A wire with seven sharp bends

A hard-walled strip of width 1 has mitred corners. Its centre line comes from infinity, turns 45° left at A, runs 1.5, turns 120° right at B, runs 4, turns 105° left at C, runs 1, turns 30° right at D, runs 1, turns 60° left at E, runs 2, turns 105° right at F, runs 1, turns 30° right at G, and goes on for ever. Bound the eigenvalues λₙ of −∇² below the continuum's edge π².

Bounds are rounded outwards (lower ones down, upper ones up). Gaps and binding energies come from the printed numbers.

A 60° sector of radius 2 fits into the outer corner at B, out to the inner corner. The first zero of J₃ is below 6.381, so λ₁ ≤ (6.381/2)² ≤ 10.18, too high to show binding.

Let the two leads start 1/4 beyond the first and last inner corners. Cut each lead off. A hard wall at the cut raises the levels. A Robin wall with the coefficient κ = √(t − ε), where t is that lead's threshold, can only lower any level that lies below the energy ε. With ε at the edge, finite elements (Lehmann–Goerisch from below, Ritz from above) bracket the count:

lead kept, in widths | Robin levels ≥ | hard levels ≤ | count | time
0 | 7.816, 8.347, 8.615, 10.43 | 7.959, 8.569, 8.882, 10.62 | 3 | 0.6 s
1/2 | 7.869, 8.462, 8.638, 10.36 | 7.905, 8.537, 8.715, 10.55 | 3 | 0.6 s
3/2 | 7.885, 8.500, 8.660, 10.13 | 7.889, 8.510, 8.670, 10.49 | 3 | 0.6 s

Putting ε at each level gives the lower bounds below, and trial tails that decay at the rate κ give the upper ones. Binding is the edge minus the upper bound.

n | κ | lower | upper | binding/edge | gap/binding
1 | 1.407 | 7.88700 | 7.88727 | 20.1% | 0.014%
2 | 1.167 | 8.50494 | 8.50526 | 13.8% | 0.023%
3 | 1.097 | 8.66519 | 8.66553 | 12.2% | 0.028%

So exactly three levels lie below the edge. By the same method, a lone bend has its lowest level in [9.8597, 9.8599] at 30°, [9.8208, 9.8210] at 45°, [9.7195, 9.7199] at 60°, [8.6429, 8.6454] at 105° and [7.9131, 7.9186] at 120°. So by the upper bounds λ₁ binds 1.02 times as strongly as the sharpest bend alone. The table gives the trial probabilities (uncertified).

n | AB | BC | CD | DE | EF | FG | both ends
1 | 48.1% | 48.9% | 0.1% | <0.1% | <0.1% | <0.1% | 2.9%
2 | 0.1% | 17.2% | 16.7% | 7.5% | 31.2% | 22.0% | 5.3%
3 | 0.2% | 29.7% | 24.5% | 3.6% | 18.3% | 18.6% | 5.1%